Exactly solvable pieces for the spin-1 Heisenberg model on a five-coordinated tetragonal net, J = (1, 1, 3/4)

Spins 1 sit on an infinite five-coordinated tetragonal net. Its 3D cell has four sites (A1 to A4), and A2(1,1,1) is A2 shifted by (1,1,1) cells. Each cell's ten bonds form three symmetry classes:
class 1, J₁ = 1: A1–A2(1,1,1), A1–A4, A2–A3, A3–A4(0,0,1) (making chains)
class 2, J₂ = 1: A1–A3(1,1,0), A2–A4(0,−1,0) (making dimers)
class 3, J₃ = 3/4: A1–A2, A1–A4(0,1,1), A2–A3(−1,0,−1), A3–A4 (making chains)
H = Σ J Sᵢ·Sⱼ counts each bond once, with ħ = 1. Bound the ground-state energy per site, e.

Decimal bounds are rounded outwards (lower ones down, upper ones up). Gaps and percentages come from the printed numbers.

Let cₖ be the mean of ⟨S·S⟩ over class k. The classes have 1, 1/2 and 1 bonds per site, so e = c₁ + (1/2)c₂ + (3/4)c₃. An operator inequality on a small piece, averaged over its symmetry copies, constrains c₁, c₂ and c₃ in any state. Minimizing e under such constraints gives a lower bound. A piece's sites are numbered as listed, and a sum of spins shares its letter with its quantum number.

Single bonds allow −2 ≤ c₁, c₂, c₃ ≤ 1, so e ≥ −9/2, with the optimum c = (−2, −2, −2).

Stars.
(a) On the four-arm star {A1, A2, A4, A3(1,1,0), A2(1,1,1)}, K = S₂+S₃+S₄+S₅ and T = S₁+K give S₁·K = (1/2)T(T+1) − (1/2)K(K+1) − 1, with minimum −5 at (K, T) = (4, 3) (next −4 at (3, 2), then −3 at (2, 1)). Its bonds 1–3, 1–5 (class 1), 1–4 (class 2) and 1–2 (class 3) give 2c₁ + c₂ + c₃ ≥ −5, which the last optimum's −8 violates.
(b) On the five-arm star {A1, A2, A4, A3(1,1,0), A4(0,1,1), A2(1,1,1)}, K = S₂+…+S₆ and T = S₁+K give S₁·K = (1/2)T(T+1) − (1/2)K(K+1) − 1, with minimum −6 at (K, T) = (5, 4) (next −5 at (4, 3), then −4 at (3, 2)). Its bonds 1–3, 1–6 (class 1), 1–4 (class 2) and 1–2, 1–5 (class 3) give 2c₁ + c₂ + 2c₃ ≥ −6, which the last optimum's −10 violates.
By (a) and (b), e = (1/4)(2c₁ + c₂ + c₃) + (1/4)(2c₁ + c₂ + 2c₃) ≥ −5/4 − 3/2 = −11/4, now at c = (−1, −2, −1).

Complete multipartite pieces.
(c) On the square {A1, A3, A2, A4} (opposite corners first), K = S₁+S₂, L = S₃+S₄ and T = K+L give K·L = (1/2)T(T+1) − (1/2)L(L+1) − (1/2)K(K+1), with minimum −6 at (K, L, T) = (2, 2, 0) (next −5 at (2, 2, 1)). Its bonds 1–4, 2–3 (class 1) and 1–3, 2–4 (class 3) give 2c₁ + 2c₃ ≥ −6, which the last optimum's −4 satisfies.
They gain nothing, as c = (−1, −2, −1) still satisfies the one inequality kept for these pieces.

Trial states give upper bounds.
Point the spins in a plane, with A1 at 0°, A2 at 155°, A3 at 45°, A4 at 250°, and turn them by 140°, 310° and 315° per cell along the three axes. Then c₁ = (1/2)cos 110° + (1/2)cos 160°, c₂ = (1/2)cos 135° + (1/2)cos 145° and c₃ = cos 155°, so e ≤ −1.7021.
Put A4 down and A1, A2 and A3 up, reversing with each step along the first axis. Then 3 of 4, 2 of 2 and 3 of 4 bonds are antiparallel, so c = (−1/2, −1, −1/2) and e ≤ −11/8 = −1.375.
On each antiparallel bond, with i up and j down, now apply exp(−2iθ SˣᵢSʸⱼ), and write s = sin θ, u = cos θ. These gates commute, and a partner of spin S shortens a site's mean spin by u^(2S). Summing 2S over a site's partners gives m = 8 (A1, A3), 6 (A2) and 10 (A4). With g = uᵐ⁻¹, a gated bond's ⟨S·S⟩ is multiplied by gᵢgⱼ + s(gᵢ + gⱼ), and any other's by u^(2S) for each partner that its ends don't share:
  c₁ = −(1/4)u¹² + (1/4)u¹⁴ − (1/2)u¹⁶ − (1/4)su⁵ − (3/4)su⁷ − (1/2)su⁹
  c₂ = −u¹⁴ − (1/2)su⁵ − su⁷ − (1/2)su⁹
  c₃ = −(1/4)u¹² + (1/4)u¹⁴ − (1/2)u¹⁶ − (1/4)su⁵ − (3/4)su⁷ − (1/2)su⁹
At s = 0.16, c ≈ (−0.63006, −1.12627, −0.63006) and e ≤ −1.6657.

Each row keeps the pieces above it, except in the last column. Gaps run from the exact fractions above to the −1.7021 of the coplanar state, relative to its magnitude.
pieces added | inequalities kept for these pieces (the strongest for each left side) | e ≥ | gap | e ≥ from these and single bonds
single bonds | 6 | −4.5000 | 164% | −4.5000
stars | 13 | −2.7500 | 62% | −2.7500
complete multipartite pieces | 1 | −2.7500 | 62% | −3.7500
The last column also rests on:
  for complete multipartite pieces, e = (1/4)c₁ + (1/2)c₂ + (3/8)(2c₁ + 2c₃) ≥ −1/2 − 1 − 9/4 = −15/4
Of the inequalities kept in all rows together, eleven aren't printed above, as no bound in the table needs them.

So −2.7500 ≤ e ≤ −1.7021. The coplanar state, with c ≈ (−0.6409, −0.7631, −0.9063), leaves slack 2.0488 in (a) and 2.1425 in (b). Multiplied by 1/4 and 1/4, that is 49% and 51% of the gap of 1.0479. With e ≤ −1.7021, the inequalities above force c₁ ≤ 0.798.

Varying J₃ alone also uses:
  c₂ + 2c₃ ≥ −4, from equal weights on the three-arm star {A1, A2, A3(1,1,0), A4(0,1,1)}
  2c₁ + c₂ ≥ −4, from equal weights on the three-arm star {A1, A4, A3(1,1,0), A2(1,1,1)}
  2c₁ + 2c₃ ≥ −5, from equal weights on the four-arm star {A1, A2, A4, A4(0,1,1), A2(1,1,1)}
The bound is then a broken line:
J₃ | optimal c | e ≥
0 to 1 | (−1, −2, −1) | −2 − J₃
1 to 2 | (−1, −1, −3/2) | −3/2 − (3/2)J₃